Entropy of a five-state model with exclusions on the square lattice

Each site of the infinite square lattice is in one of the states a, b, c, d, e. Nearest neighbours may not form the pairs ae, bd, be, cc, ce, dd or ee, in either order. All allowed configurations have weight 1. Bound κ = lim Z^(1/N), where Z sums these weights on a rectangle of N sites with free boundaries. The entropy per site is ln κ.

Bounds are rounded outwards (lower ones down, upper ones up). Gaps and percentages come from the printed numbers.

Let λₙ and μₙ be the growth factors of Z per row on an open strip and on a cylinder, with rows of n sites. Building Z column by column instead uses a matrix S that is symmetric, because the weights are mirror symmetric. Rayleigh's principle for S, with half of a strip as trial vector, gives κ^(n−m) ≥ λₙ/λₘ for odd m < n, and tr Sⁿ gives κⁿ ≤ μₙ for even n (Calkin–Wilf).

Each growth factor is the top eigenvalue of a transfer matrix T. Rows equivalent under spatial symmetry form one class. Entry (i, j) sums the weights of all rows of class j that can follow one of class i. Rows that are forbidden, or that nothing can follow, are left out.

Strip of 1, on a, b, c, d, e: T = [1 1 1 1 0; 1 1 1 0 0; 1 1 0 1 0; 1 0 1 0 1; 0 0 0 1 0] has the characteristic factor x³ − x² − 6x − 3, so λ₁ ≈ 3.1819.
Strip of 2, on aa, ab, ac, ad, bb, bc, cd, de: T = [1 2 2 2 1 2 2 0; 1 2 2 1 1 2 1 0; 1 2 1 2 1 1 1 0; 1 1 2 1 0 1 1 1; 1 2 2 0 1 2 0 0; 1 2 1 1 1 1 1 0; 1 1 1 1 0 1 1 1; 0 0 0 1 0 0 1 1] maps (47, 41, 36, 29, 35, 33, 25, 7) to (410, 356, 316, 254, 302, 287, 218, 61), so 302/35 ≤ λ₂ ≤ 316/36. Numerically, λ₂ ≈ 8.7158. Closing it changes nothing, so μ₂ = λ₂.
Cylinder of 3, on aaa, aab, aac, aad, abb, abc, acd, bbb, bbc: T = [1 3 3 3 3 6 6 1 3; 1 3 3 2 3 6 4 1 3; 1 3 2 3 3 4 4 1 2; 1 2 3 2 1 4 4 0 1; 1 3 3 1 3 6 2 1 3; 1 3 2 2 3 4 3 1 2; 1 2 2 2 1 3 3 0 1; 1 3 3 0 3 6 0 1 3; 1 3 2 1 3 4 2 1 2] maps (38, 35, 31, 24, 32, 29, 20, 29, 27) to (808, 744, 652, 504, 680, 608, 424, 616, 564), so 564/27 ≤ μ₃ ≤ 808/38. Numerically, μ₃ ≈ 21.106.

Each eigenvalue lies between a Rayleigh quotient and the largest ratio (Tv)ᵢ/vᵢ of a positive vector (Collatz–Wielandt), and what follows uses those enclosures unrounded, or the exact values. The table takes the best m, and gives the least gap so far in ln κ over the entropy, Δ ≈ 1.03 per site. The times at n = 3 and 5 include finding μₙ.
n | m | κ ≥ | κ ≤ | gap/Δ | time
2 | 1 | 2.7391 | 2.9523 | 7.3% | <0.01 s
3 | 1 | 2.7637 | – | 6.4% | 0.01 s
4 | 3 | 2.7917 | 2.8029 | 0.39% | 0.02 s
5 | 3 | 2.7922 | – | 0.37% | 0.07 s
6 | 5 | 2.7928 | 2.7942 | 0.049% | 0.6 s
7 | 5 | 2.7928 | – | 0.049% | 0.5 s
8 | 7 | 2.79288 | 2.79310 | 0.0076% | 17 s

Parity matters here: μ₃^(1/3) = 2.764 is below κ.

Altogether 1.027073 ≤ ln κ ≤ 1.027153. Averaging each interaction independently, like Pauling, gives κ ≈ 5 × (14/25)² = 1.5680, whose logarithm lies 56% of Δ below the lower bound.